The transverse-field Ising model on an 8-site fragment of the face-centred cubic lattice, at Γ = 1.5

With Pauli matrices on 8 sites, H = C − Γ Σ Xᵢ and C = Σ J ZᵢZⱼ over 10 bonds:
J = 2 on 1–2, 1–5, 6–7
J = 1 on 2–6, 2–7, 3–4
J = −1 on 2–3, 3–6, 3–7, 4–8
Bound the lowest energy E₀.

Bounds are rounded outwards (lower ones down, upper ones up), and the values g(b) are rounded down before they are summed. Errors come from the printed bounds.

C is least, −9, in 4 configurations, such as {2,3,5,6} down, which frustrates 2–6, 3–7. So −9 − 8×1.5 = −21 ≤ E₀ ≤ −12, the energy with every X = 1. Give each site half of its bonds' energy, of size at most ½Σ|J|. Xᵢ anticommutes with that, so E₀ ≥ −√(1.5² + 0.5²) − 2×√(1.5² + 1²) − 4×√(1.5² + 2²) − √(1.5² + 2.5²) ≥ −18.103. That ignores frustration. Sharing out only 0.8C, and bounding the rest by C's minimum, E₀ ≥ −0.2×9 − √(1.5² + 0.4²) − 2×√(1.5² + 0.8²) − 4×√(1.5² + 1.6²) − √(1.5² + 2²) ≥ −18.026.

No off-diagonal element is positive, so E₀ ≥ min Hψ/ψ over configurations, for any ψ > 0 (Barta). Take ψ = r^(C/2) with r = 0.777. If flipping site i raises C by 2bᵢ, then Hψ/ψ = Σ g(bᵢ) with g(b) = −b/2 − 1.5×0.777ᵇ, which is at least −2.925 at b = 5, −2.547 at 4, −2.204 at 3, −1.906 at 2, −1.666 at 1, −1.5 at 0, −1.431 at −1, −1.485 at −2, −1.698 at −3, −2.116 at −4, −2.797 at −5. The worst configuration at each value of C:
C | configurations | down spins of the worst | Hψ/ψ
−9 | 4 | {2,3,5,6} | g(4) + g(3) + 5g(2) + g(1) ≥ −15.947
−7 | 14 | {1,4,6} | g(4) + g(3) + 4g(2) + g(0) + g(−1) ≥ −15.306
−5 | 28 | {2,3,5} | g(5) + g(4) + 2g(2) + g(1) + g(0) + 2g(−2) ≥ −15.42
−3 | 42 | {1,6,7} | g(5) + g(4) + g(2) + g(1) + g(0) + 3g(−2) ≥ −14.999
−1 | 48 | {2,3,4,5} | g(5) + g(4) + g(2) + g(−1) + 4g(−2) ≥ −14.749
1 | 44 | {1,3} | g(4) + 2g(2) + g(1) + g(−1) + g(−2) + 2g(−4) ≥ −15.173
3 | 32 | {2,5,6,7} | g(4) + g(2) + g(1) + g(0) + g(−1) + 3g(−4) ≥ −15.398
5 | 20 | {3,5} | 2g(2) + g(1) + g(0) + g(−2) + 2g(−4) + g(−5) ≥ −15.492
7 | 12 | {1,2,6,7} | g(2) + g(1) + 2g(0) + 3g(−4) + g(−5) ≥ −15.717
9 | 6 | {3} | g(2) + g(1) + 2g(−2) + 3g(−4) + g(−5) ≥ −15.687
11 | 4 | {1,2,5,6,7} | g(1) + g(0) + g(−2) + 4g(−4) + g(−5) ≥ −15.912
13 | 2 | {3,4} | g(−1) + 2g(−2) + 4g(−4) + g(−5) ≥ −15.662
So Barta's bound is E₀ ≥ −15.947.

The eigenvector certifies −14.58235 ≤ E₀ ≤ −14.58234. It has mean X ≈ 0.82, and weight ≈ 0.17 on the 4 minima of C. Optimized Barta and Rayleigh bounds, with sizes counted after symmetry, and errors from that upper end relative to the 2.58234 that it gains below −12:
  log ψ ∝ C (1 parameter): −15.940 (53%) and −14.491 (3.5%)
  a weight per bond (8 parameters): −15.396 (32%) and −14.522 (2.3%)
  + ZᵢZⱼ at distance 2 (14 parameters, 0.1 s): −14.842 (10%) and −14.5767 (0.22%)
  + all ZᵢZⱼ (22 parameters): −14.727 (5.6%) and −14.5805 (0.071%)
  + any function of each bᵢ (27 parameters): −14.656 (2.9%) and −14.5816 (0.029%)
Minimizing ⟨H⟩ subject only to ⟨O†O⟩ ≥ 0 needs no enumeration. It gives −14.738 (6.0%; 73 moments) with O spanned by 1 and single Paulis, −14.738 (6.0%; 133 moments) with bond ZZ too and −14.5840 (0.064%; 619 moments, 0.3 s) with all bond strings.

The two simple lower bounds at other fields, each retuned, with wC shared out among the sites and the rest bounded by C's minimum:
Γ | w | anticommutation ≥ | r | Barta ≥ | E₀ ≤
0.25 | 0.15 | −10.51 | 0.53 | −9.55 | −9.15
1 | 0.55 | −15.02 | 0.719 | −12.95 | −11.59
3 | 1 | −27.70 | 0.864 | −26.40 | −25.40
10 | 1 | −81.22 | 0.9528 | −80.82 | −80.45